Casimir inequalities for a spin-(½, 1) Heisenberg strip with two sites and two triangles per cell

Each cell n ∈ ℤ has spins aₙ and bₙ of lengths ½ and 1 (ħ = 1), and

H = Σₙ [aₙ·bₙ + bₙ·aₙ₊₁ + aₙ·aₙ₊₁ + aₙ·aₙ₊₂].

Bound the ground-state energy per cell, e, in exact rationals by adding angular momenta.

Bounds and percentage ranges are rounded outwards (lower ends down, upper ends up), but a fraction's decimal after ≈ is rounded to the nearest. The gap and percentages come from the printed bounds.

Averaged over n, let x = ⟨aₙ·bₙ + bₙ·aₙ₊₁⟩/2, y = ⟨aₙ·aₙ₊₁⟩ and z = ⟨aₙ·aₙ₊₂⟩, so that e = 2x + y + z. A block here is two groups of spins, with one coupling inside each and one between them. The pairs in a group of total length A add up to [A(A + 1) − Σs(s + 1)]/2, and groups of lengths A ≥ B have a scalar product in [−B(A + 1), AB]. A block's lowest level, averaged over its images under the lattice's symmetries, is a linear inequality on the means, and a linear program combines these.

Single bonds give x ≥ −1, y ≥ −3/4 and z ≥ −3/4, so e ≥ −2 − 3/4 − 3/4 = −7/2 = −3.5.

Blocks of three spins:
- a₂·(b₁ + b₂) ≥ −½×(2 + 1), so x ≥ −3/4 (the last optimum had −1).
- With a₁ + a₂ of length 0 or 1, b₁·(a₁ + a₂) + 2 a₁·a₂ is at least 0 − 3/2 = −3/2 or −2 + 1/2 = −3/2, so x + y ≥ −3/4 (was −7/4).
- a₃·(a₁ + a₅) ≥ −½×(1 + 1), so z ≥ −1/2 (was −3/4).
Then e = x + (x + y) + z ≥ −3/4 − 3/4 − 1/2 = −2. An optimal point is x = −3/4, y = 0, z = −1/2.

Blocks of four spins:
- With a₁ + a₂ of length 0 or 1, 2 (a₁ + a₂)·(b₁ + a₃) + 5 a₁·a₂ is at least 0 − 15/4 = −15/4 or −5 + 5/4 = −15/4, so 4x + 7y + 2z ≥ −15/4 (was −4).
- a₃·(a₁ + b₂ + b₃) ≥ −½×(5/2 + 1), so 2x + z ≥ −7/4 (was −2).
Then e = (1/7)(4x + 7y + 2z) + (5/7)(2x + z) ≥ −15/28 − 5/4 = −25/14 ≈ −1.7857. An optimal point is x = −2/3, y = −1/28, z = −5/12.

Blocks of five spins:
- a₃·(a₁ + b₂ + b₃ + a₅) ≥ −½×(3 + 1), so x + z ≥ −1 (was −13/12).
Then e = (x + y) + (x + z) ≥ −3/4 − 1 = −7/4 = −1.75. An optimal point is x = −7/10, y = −1/20, z = −3/10. Such blocks of six gain nothing in x, y and z alone.

Bring in the uncoupled p = ⟨bₙ·bₙ₊₁⟩ and q = ⟨aₙ·bₙ₊₁ + bₙ·aₙ₊₂⟩/2, which must cancel in the end:
- With a₂ + a₃ of length 0 or 1, (a₂ + a₃)·(a₁ + b₂ + a₄) + 3 a₂·a₃ is at least 0 − 9/4 = −9/4 or −3 + 3/4 = −9/4, so 2x + 5y + 2z ≥ −9/4.
- With a₁ + b₁ + b₂ + a₃ of length 0, 1, 2 or 3, 4 a₂·(a₁ + b₁ + b₂ + a₃) + a₁·b₁ + a₁·b₂ + a₁·a₃ + b₁·b₂ + b₁·a₃ + b₂·a₃ is at least 0 − 11/4 = −11/4, −4 − 7/4 = −23/4, −6 + 1/4 = −23/4 or −8 + 13/4 = −19/4, so 10x + 8y + z + p + 2q ≥ −23/4.
- With a₁ + b₁ and b₂ + a₃ of lengths (½, ½), (½, 3/2), (3/2, ½) or (3/2, 3/2), −3 (a₁ + b₁)·(b₂ + a₃) + a₁·b₁ + 3 b₂·a₃ is at least −3/4 − 1 − 3 = −19/4, −9/4 − 1 + 3/2 = −7/4, −9/4 + 1/2 − 3 = −19/4 or −27/4 + 1/2 + 3/2 = −19/4, so 4x − 3z − 3p − 6q ≥ −19/4.
Then e = (1/17)(2x + 5y + 2z) + (3/34)(10x + 8y + z + p + 2q) + (15/17)(x + z) + (1/34)(4x − 3z − 3p − 6q) ≥ −9/68 − 69/136 − 15/17 − 19/136 = −113/68 ≈ −1.6618. An optimal point is x = −52/85, y = −1/20, z = −33/85, p = 101/340, q = 73/170.

Bring in the uncoupled r = ⟨aₙ·bₙ₊₂ + bₙ·aₙ₊₃⟩/2 and t = ⟨aₙ·aₙ₊₄⟩, which must cancel in the end:
- With a₁ + b₂ + b₃ + a₅ of length 0, 1, 2 or 3, 6 a₃·(a₁ + b₂ + b₃ + a₅) + a₁·b₂ + a₁·b₃ + a₁·a₅ + b₂·b₃ + b₂·a₅ + b₃·a₅ is at least 0 − 11/4 = −11/4, −6 − 7/4 = −31/4, −9 + 1/4 = −35/4 or −12 + 13/4 = −35/4, so 12x + 12z + p + 2q + 2r + t ≥ −35/4.
- With a₁ + b₁ of length ½ or 3/2, −3 b₂·(a₁ + b₁) + 2 a₁·b₁ is at least −3/2 − 2 = −7/2 or −9/2 + 1 = −7/2, so 2x − 3p − 3q ≥ −7/2.
- With a₁ + a₂ of length 0 or 1, −b₃·(a₁ + a₂) + a₁·a₂ is at least 0 − 3/4 = −3/4 or −1 + 1/4 = −3/4, so y − q − r ≥ −3/4.
- a₁·a₅ ≤ ½×½, so t ≤ 1/4.
Then e = (19/1013)(2x + 5y + 2z) + (96/1013)(10x + 8y + z + p + 2q) + (7/1013)(4x − 3z − 3p − 6q) + (75/1013)(12x + 12z + p + 2q + 2r + t) + (50/1013)(2x − 3p − 3q) + (150/1013)(y − q − r) − (75/1013)t ≥ −171/4052 − 552/1013 − 133/4052 − 2625/4052 − 175/1013 − 225/2026 − 75/4052 = −3181/2026 ≈ −1.5701. An optimal point is x = −590/1013, y = −371/4052, z = −1271/4052, p = 442/1013, q = 693/2026, r = 641/2026, t = 1/4.

All two-group blocks of up to six among nine consecutive spins (ordered a₁, b₁, a₂, …), with 12 unknowns, give e ≥ −1.5405 from 8 inequalities, a separate certificate that is not printed. The uncoupled p, q, r and t were picked with hindsight, by trying subsets of the means in this program's certificate.

From above, take products of blocks in which two groups at full length are coupled to their least total spin. The projection theorem gives the moments, and a bond between blocks has their product. Periods of 1, 2, 3 and 4 cells were searched.
- Single spins, repeated every four cells: point a₁, a₂, b₃, b₄ up and b₁, b₂, a₃, a₄ down. Then x = (−6×1/2 + 2×1/2)/8 = −1/4, y = (2×1/4 − 2×1/4)/4 = 0 and z = −1/4, so e ≤ −3/4 = −0.75.
- Pairs, repeated every cell: couple b₁ with a₁ to total spin ½, pointing up, so that ⟨a₁·b₁⟩ = −1, ⟨bᶻ₁⟩ = 2/3 and ⟨aᶻ₁⟩ = −1/6. Then x = (−1 − 1/9)/2 = −5/9, y = 1/36 and z = 1/36, so e ≤ −19/18 ≈ −1.0556.
- Up to four spins, repeated every four cells: couple b₁ with a₁ to total spin ½, pointing up, so that ⟨a₁·b₁⟩ = −1, ⟨bᶻ₁⟩ = 2/3 and ⟨aᶻ₁⟩ = −1/6; couple a₂ + a₃ (spin 1) with b₂ to a singlet, so that, for example, ⟨a₂·b₂⟩ = −1; couple b₃ + b₄ (spin 2) with a₄ to total spin 3/2, pointing up, so that, for example, ⟨b₃·a₄⟩ = −3/4, ⟨bᶻ₃⟩ = 9/10 and ⟨aᶻ₄⟩ = −3/10. Then x = (−3×1 + 2×0 − 2×3/4 − 3/20)/8 = −93/160, y = (2×0 + 1/4 + 1/20)/4 = 3/40 and z = 0, so e ≤ −87/80 = −1.0875.

Numerically, locally translation-invariant density matrices on 9 spins certify e ≥ −1.395 (2 s for the best cluster tried), and a matrix-product state of bond dimension 32 certifies e ≤ −1.351 (4 s). The gap between the rational bounds −1.5405 (from all two-group blocks) and −87/80 is 0.453, about 34% of |e| ≈ 1.351. By the numerical bounds, the rational lower bound's own error is 32 to 42% of that gap.

The matrix-product state has x = −0.6007, y = 0.0418, z = −0.1918, p = 0.2338, q = 0.1646, r = 0.3163 and t = 0.0494 (uncertified). Its excess over −3181/2026 is the sum of each inequality's slack times its multiplier:

inequality | slack | multiplier | product
2x + 5y + 2z ≥ −9/4 | 0.8740 | 19/1013 | 0.0164
10x + 8y + z + p + 2q ≥ −23/4 | 0.4486 | 96/1013 | 0.0425
4x − 3z − 3p − 6q ≥ −19/4 | 1.2336 | 7/1013 | 0.0085
12x + 12z + p + 2q + 2r + t ≥ −35/4 | 0.4850 | 75/1013 | 0.0359
2x − 3p − 3q ≥ −7/2 | 1.1034 | 50/1013 | 0.0545
y − q − r ≥ −3/4 | 0.3109 | 150/1013 | 0.0460
t ≤ 1/4 | 0.2006 | 75/1013 | 0.0149

These products, from the rounded means, add up to 0.2187.

With coupling J on the z bonds, e = 2x + y + Jz. Leaving out the uncoupled pairs, the inequalities above give:

J | optimal x, y, z | e ≥
0 to 1 | −3/4, 0, −1/4 | −3/2 − (1/4)J
1 to 2 | −7/10, −1/20, −3/10 | −29/20 − (3/10)J
2 to 4 | −1/2, −1/20, −1/2 | −21/20 − (1/2)J